One electron on the bare nuclei of C₄H₈O₂ (SMILES OC/C=C/CO)

The 14 nuclei of C₄H₈O₂ are fixed by this idealized Z-matrix, in bohr and degrees:
O1
C2 O1 2.7
C3 C2 2.8 O1 108
C4 C3 2.55 C2 124 O1 −120
C5 C4 2.8 C3 124 C2 180
O6 C5 2.7 C4 107 C3 −125
H7 O1 1.85 C2 106 C3 55
H8 C2 2.05 O1 109 H7 175
H9 C2 2.05 O1 109 H7 −70
H10 C3 2.05 C2 116 O1 60
H11 C4 2.05 C3 120 C2 0
H12 C5 2.05 C4 110 C3 120
H13 C5 2.05 C4 112 C3 −5
H14 O6 1.85 C5 107 C4 180
One nonrelativistic electron in ℝ³ has H = −½Δ − Σ Zᵢ/rᵢ in atomic units. We enclose the deepest levels of this ion, C₄H₈O₂⁴⁷⁺.

Bounds are rounded outwards (lower ones down, upper ones up). Percentages come from the printed numbers.

Near a nucleus Z, the other 13 attract by Φ + U₁ + U₂ + …, where the multipole Uₗ has the angular mean square (Mₗrˡ)²/(2l+1), so M₁ is the field. Its 1s level should be near e = −Z²/2 − Φ. Distances are shown rounded, but all sums use them unrounded.
O1: Φ = 6/2.7 + 6/4.45 + 6/6.49 + 6/8.85 + 8/9.93 + 1/1.85 + 2×1/3.89 + 1/5.08 + 1/7.05 + 1/10.4 + 1/8.997 + 1/11.6 ≈ 7.667, so e ≈ −39.667. The fields, 0.82 from C2, 0.30 from C3, 0.29 from H7, 0.14 from C4 and 9 more, combine to M₁ = 1.51; M₂ = 0.339 and M₃ = 0.165.
C2: Φ = 8/2.7 + 6/2.8 + 6/4.73 + 6/7.34 + 8/8.86 + 1/3.67 + 2×1/2.05 + 1/4.13 + 1/5.17 + 1/8.48 + 1/7.80 + 1/10.5 ≈ 10.121, so e ≈ −28.121. The fields, 1.1 from O1, 0.77 from C3, 0.27 from C4, 0.24 from H8 and 9 more, combine to M₁ = 1.15; M₂ = 0.314 and M₃ = 0.285.
C3: Φ = 8/4.45 + 6/2.8 + 6/2.55 + 6/4.73 + 8/6.52 + 1/4.63 + 1/4.01 + 1/4.10 + 1/2.05 + 1/3.99 + 1/6.04 + 1/5.001 + 1/8.03 ≈ 10.728, so e ≈ −28.728. The fields, 0.92 from C4, 0.77 from C2, 0.40 from O1, 0.27 from C5 and 9 more, combine to M₁ = 0.811; M₂ = 0.570 and M₃ = 0.246.
C4: Φ = 8/6.49 + 6/4.73 + 6/2.55 + 6/2.8 + 8/4.42 + 1/6.15 + 1/6.06 + 1/5.08 + 1/3.99 + 1/2.05 + 1/3.996 + 1/4.04 + 1/6.02 ≈ 10.734, so e ≈ −28.734. The fields, 0.92 from C3, 0.77 from C5, 0.41 from O6, 0.27 from C2 and 9 more, combine to M₁ = 0.784; M₂ = 0.579 and M₃ = 0.245.
C5: Φ = 8/8.85 + 6/7.34 + 6/4.73 + 6/2.8 + 8/2.7 + 1/8.33 + 1/8.50 + 1/7.88 + 1/5.17 + 1/4.13 + 2×1/2.05 + 1/3.69 ≈ 10.144, so e ≈ −28.144. The fields, 1.1 from O6, 0.77 from C4, 0.27 from C3, 0.24 from H12 and 9 more, combine to M₁ = 1.13; M₂ = 0.317 and M₃ = 0.284.
O6: Φ = 8/9.93 + 6/8.86 + 6/6.52 + 6/4.42 + 6/2.7 + 1/8.94 + 1/10.4 + 1/9.10 + 1/7.14 + 1/4.97 + 1/3.82 + 1/3.90 + 1/1.85 ≈ 7.700, so e ≈ −39.700. The fields, 0.82 from C5, 0.31 from C4, 0.29 from H14, 0.14 from C3 and 9 more, combine to M₁ = 1.37; M₂ = 0.384 and M₃ = 0.166.

Cutting space into disjoint balls and their exterior, with Neumann conditions, lowers every level. For a nucleus alone in a ball of radius d, the slopes of hydrogen's regular s and p solutions at Zd give floors, in units of Z²: O (d = 1.1) has its first two levels above −0.501×64 and −0.151×64; C (d = 0.9) has its first two levels above −0.504×36 and −0.183×36; H (d = 0.5) has no level under −3.056. In C3's ball the others attract by at most Σ Z/(distance − 0.9) ≈ 8/3.55 + 6/1.9 + 6/1.65 + 6/3.83 + 8/5.62 + 1/3.73 + 1/3.11 + 1/3.20 + 1/1.15 + 1/3.09 + 1/5.14 + 1/4.10 + 1/7.13, which rounds up to 14.8. The exterior's potential is harmonic, so it is lowest on some ball's surface. For each ball, here are that attraction, the floors under its first two levels, and the floor under the potential on its surface.
ball | others | first | second | surface
O1, O6 | 11.2 | −43.3 | −20.9 | −18.5
C2, C5 | 14.2 | −32.4 | −20.8 | −20.9
C3, C4 | 14.8 | −33.0 | −21.4 | −21.5
H7 (the worst H) | 13.3 | −16.4 | – | −15.3
So at most 6 levels lie under ρ = −21.5, set by C3's surface, and the ground energy is at least −43.3, against −1152 for the united atom.

With that count, Temple's lower bound lies about σ²/(−21.5 − e) under the energy of a trial function with variance σ². A plain 1s has σ² ≈ M₁²/Z² + 9M₂²/2Z⁴ + 45M₃²/Z⁶. The factor 1 + Σ Uₗ(1/(lZ²) + r/((l+1)Z)), over l ≤ L, cancels those multipoles and gains about 9M₁²/4Z⁴ + 15M₂²/2Z⁶ + 525M₃²/8Z⁸.
O1: σ² ≈ 1.51²/64 + 0.339²/910 + 0.165²/5825 ≈ 0.036, and with every remainder bounded it is at most 0.036, costing 0.036/18.2 = 0.0020. Polarizing gains 0.0013 + 3.3×10⁻⁶ + 1.1×10⁻⁷, and leaves σ² ≤ 0.00019, 1.9×10⁻⁵, 1.3×10⁻⁵ for L = 1, 2, 3.
C2: σ² ≈ 1.15²/36 + 0.314²/288 + 0.285²/1037 ≈ 0.037, and with every remainder bounded it is at most 0.038, costing 0.038/6.62 = 0.0057. Polarizing gains 0.0023 + 1.6×10⁻⁵ + 3.2×10⁻⁶, and leaves σ² ≤ 0.00053, 0.00017, 6.1×10⁻⁵ for L = 1, 2, 3.
C3: σ² ≈ 0.811²/36 + 0.570²/288 + 0.246²/1037 ≈ 0.019, and with every remainder bounded it is at most 0.020, costing 0.020/7.23 = 0.0028. Polarizing gains 0.0011 + 5.2×10⁻⁵ + 2.4×10⁻⁶, and leaves σ² ≤ 0.0013, 0.00011, 2.2×10⁻⁵ for L = 1, 2, 3.
C4: σ² ≈ 0.784²/36 + 0.579²/288 + 0.245²/1037 ≈ 0.018, and with every remainder bounded it is at most 0.019, costing 0.019/7.23 = 0.0026. Polarizing gains 0.0011 + 5.4×10⁻⁵ + 2.3×10⁻⁶, and leaves σ² ≤ 0.0013, 0.00010, 2.1×10⁻⁵ for L = 1, 2, 3.
C5: σ² ≈ 1.13²/36 + 0.317²/288 + 0.284²/1037 ≈ 0.036, and with every remainder bounded it is at most 0.037, costing 0.037/6.64 = 0.0056. Polarizing gains 0.0022 + 1.6×10⁻⁵ + 3.2×10⁻⁶, and leaves σ² ≤ 0.00052, 0.00016, 5.8×10⁻⁵ for L = 1, 2, 3.
O6: σ² ≈ 1.37²/64 + 0.384²/910 + 0.166²/5825 ≈ 0.029, and with every remainder bounded it is at most 0.030, costing 0.030/18.2 = 0.0016. Polarizing gains 0.0010 + 4.2×10⁻⁶ + 1.1×10⁻⁷, and leaves σ² ≤ 0.00022, 1.5×10⁻⁵, 9.0×10⁻⁶ for L = 1, 2, 3.

Lehmann's method treats the 6 functions together: if (H−λ)(H−ρ) is negative on the span of m of them, m levels lie between λ and ρ. Terms between sites are bounded by Cauchy–Schwarz. This and Ritz's upper bounds take 1.1 s of interval arithmetic. The table has each level's enclosure without polarization, its widths before rounding as L grows, and the best enclosure.
level | near | L=0 | widths at L=1, 2, 3 | best | width/Φ
1 | O6 | [−39.7015, −39.6998] | 1×10⁻⁵, 8×10⁻⁷, 4×10⁻⁷ | [−39.7008765, −39.7008760] | 6×10⁻⁶%
2 | O1 | [−39.6689, −39.6669] | 1×10⁻⁵, 9×10⁻⁷, 6×10⁻⁷ | [−39.6681517, −39.6681510] | 9×10⁻⁶%
3 | C4 | [−28.7371, −28.7342] | 0.0003, 0.0001, 0.0001 | [−28.7356, −28.7354] | 0.002%
4 | C3 | [−28.7303, −28.7273] | 0.0003, 0.0001, 0.0001 | [−28.7288, −28.7285] | 0.003%
5 | C5 | [−28.1495, −28.1440] | 8×10⁻⁵, 2×10⁻⁵, 9×10⁻⁶ | [−28.146281, −28.146270] | 0.0001%
6 | C2 | [−28.1268, −28.1210] | 8×10⁻⁵, 2×10⁻⁵, 1×10⁻⁵ | [−28.123418, −28.123408] | 0.0001%

The O levels spread over at least 0.0327, from O6 up to O1. The C levels spread over at least 0.611, from C4 up to C2. To more digits C2's e is in [−28.1210841, −28.1210840], so level 6 lies between 0.00232 and 0.00234 below it. The balls' −43.3 was 9.1% too low.